25 free fermions in a floor plan of eight rectangles

A · · ·
B C D E
F G H ·

The lettered columns are 1, 2, 2 and 2 wide, and the rows, from the top, 3, 1 and 1 high. Spinless fermions fill the lowest 25 levels λₙ of the continuum −∇² in their union, which has hard walls. Bound each level and the total energy. Which level is sin πx sin πy?

Bounds are rounded outwards (lower ones down, upper ones up). Gaps and percentages come from the printed bounds.

With area 15, the Li–Yau bound on the sum is 2π×25²/15 ≥ 261.7. Cutting the region into rectangles, and freeing each side that isn't entirely wall, lowers every level. A rectangle's levels are π² times the sum of (half-waves/length)² along x and y:

piece | size | hard on | levels/π²
A | 1×3 | left, right, top | 1 + (1/6)² = 37/36; 1 + (1/2)² = 5/4; 1 + (5/6)² = 61/36; 1 + (7/6)² = 85/36; too high: 1 + (3/2)² = 13/4
BF | 1×2 | left, bottom | (1/2)² + (1/4)² = 5/16; (1/2)² + (3/4)² = 13/16; (1/2)² + (5/4)² = 29/16; (3/2)² + (1/4)² = 37/16; too high: (3/2)² + (3/4)² = 45/16
CDGH | 4×2 | bottom, top | 0 + (1/2)² = 1/4; (1/4)² + (1/2)² = 5/16; (1/2)² + (1/2)² = 1/2; (3/4)² + (1/2)² = 13/16; 0 + 1 = 1; (1/4)² + 1 = 17/16; (1/2)² + 1 = 5/4; 1 + (1/2)² = 5/4; (3/4)² + 1 = 25/16; (5/4)² + (1/2)² = 29/16; 1 + 1 = 2; 0 + (3/2)² = 9/4; (1/4)² + (3/2)² = 37/16; (1/2)² + (3/2)² = 5/2; (3/2)² + (1/2)² = 5/2; too high: (5/4)² + 1 = 41/16
E | 2×1 | right, bottom, top | (1/4)² + 1 = 17/16; (3/4)² + 1 = 25/16; too high: (5/4)² + 1 = 41/16

Hard partitions raise every level:

piece | size | levels/π²
A | 1×3 | 1 + (1/3)² = 10/9; 1 + (2/3)² = 13/9; 1 + 1 = 2; 1 + (4/3)² = 25/9; too high: 1 + (5/3)² = 34/9
BCDFGH | 5×2 | (1/5)² + (1/2)² = 29/100; (2/5)² + (1/2)² = 41/100; (3/5)² + (1/2)² = 61/100; (4/5)² + (1/2)² = 89/100; (1/5)² + 1 = 26/25; (2/5)² + 1 = 29/25; 1 + (1/2)² = 5/4; (3/5)² + 1 = 34/25; (4/5)² + 1 = 41/25; (6/5)² + (1/2)² = 169/100; 1 + 1 = 2; (7/5)² + (1/2)² = 221/100; (1/5)² + (3/2)² = 229/100; (2/5)² + (3/2)² = 241/100; (6/5)² + 1 = 61/25; (3/5)² + (3/2)² = 261/100; (8/5)² + (1/2)² = 281/100; (4/5)² + (3/2)² = 289/100; (7/5)² + 1 = 74/25; too high: 1 + (3/2)² = 13/4
E | 2×1 | (1/2)² + 1 = 5/4; 1 + 1 = 2; too high: (3/2)² + 1 = 13/4

Crouzeix–Raviart levels μₙ on triangles of diameter at most h give 1/λₙ ≤ 1/μₙ + (0.1893h)² (Liu). This proves λ₂₈ ≥ 32.6, which lets the Lehmann–Goerisch method turn 27 piecewise polynomial Ritz functions into lower bounds. Level by level, there are four lower bounds and two upper ones:

n | ≥ cut | ≥ enclosing 7×5 box | ≥ Liu | ≥ Lehmann | ≤ Ritz | ≤ partitioned
1 | 2.46 | 0.59 | 2.82 | 2.8295 | 2.8296 | 2.87
2 | 3.08 | 1.20 | 3.90 | 3.9219 | 3.9221 | 4.05
3 | 3.08 | 1.78 | 5.71 | 5.7438 | 5.7439 | 6.03
4 | 4.93 | 2.20 | 8.14 | 8.1942 | 8.1943 | 8.79
5 | 8.01 | 2.38 | 9.71 | 9.7908 | 9.7909 | 10.27
6 | 8.01 | 3.39 | 10.43 | 10.5080 | 10.5081 | 10.97
7 | 9.86 | 3.61 | 10.65 | 10.7292 | 10.7293 | 11.45
8 | 10.14 | 3.75 | 11.11 | 11.2016 | 11.2017 | 12.34
9 | 10.48 | 4.35 | 12.09 | 12.1789 | 12.1790 | 12.34
10 | 10.48 | 4.80 | 12.57 | 12.6758 | 12.6759 | 13.43
11 | 12.33 | 5.36 | 13.50 | 13.6089 | 13.6090 | 14.26
12 | 12.33 | 5.43 | 14.61 | 14.7467 | 14.7469 | 16.19
13 | 12.33 | 6.51 | 15.93 | 16.0857 | 16.0859 | 16.68
14 | 15.42 | 6.61 | 16.78 | 16.9476 | 16.9478 | 19.74
15 | 15.42 | 6.77 | 17.85 | 18.0344 | 18.0346 | 19.74
16 | 16.72 | 7.12 | 19.53 | 19.7391 | 19.7393 | 19.74
17 | 17.88 | 7.64 | 21.05 | 21.3325 | 21.3327 | 21.82
18 | 17.88 | 8.12 | 21.55 | 21.8463 | 21.8466 | 22.61
19 | 19.73 | 8.58 | 22.35 | 22.6906 | 22.6910 | 23.79
20 | 22.20 | 8.83 | 23.16 | 23.4855 | 23.4861 | 24.09
21 | 22.82 | 9.53 | 23.92 | 24.2713 | 24.2718 | 25.76
22 | 22.82 | 10.07 | 25.33 | 25.6995 | 25.7007 | 27.42
23 | 23.30 | 10.26 | 25.69 | 26.1084 | 26.1096 | 27.74
24 | 24.67 | 10.67 | 27.34 | 27.8274 | 27.8289 | 28.53
25 | 24.67 | 10.80 | 27.77 | 28.2191 | 28.2215 | 29.22

Below, bracketing sums the cut and partitioned columns, and the finer Liu row and the last row sum theirs. The other rows are separate runs. Rows with a polynomial degree use Lehmann–Goerisch and Ritz, on meshes that are plain or graded towards the re-entrant corners. Liu's totals are compared with the last upper bound.

method | size | total ≥ | total ≤ | gap/upper | time
bracketing | 4 and 3 pieces | 351 | 430 | 18% | –
Liu, h = 0.45 | 796 edges | 344.8 | – | 16% | 0.1 s
Liu, h = 0.11 | 13264 edges | 403.4 | – | 1.2% | 3.3 s
degree 2 | 237 functions | no bound, as Ritz value 27 is 33.61 | 425.7 | – | 20 ms
degree 3 | 565 functions | 403.0 | 409.6 | 1.6% | 60 ms
degree 3, graded | 787 functions | 404.0 | 409.4 | 1.3% | 80 ms
degree 5, graded | 2901 functions | 408.416 | 408.428 | 0.0029% | 0.3 s

The function sin πx sin πy vanishes on every grid line, so 2π² = 19.739… is an exact level. Only the enclosure of λ₁₆ contains it, so it is that level, and simple. It has 15 nodal domains, where Courant's theorem allows 16.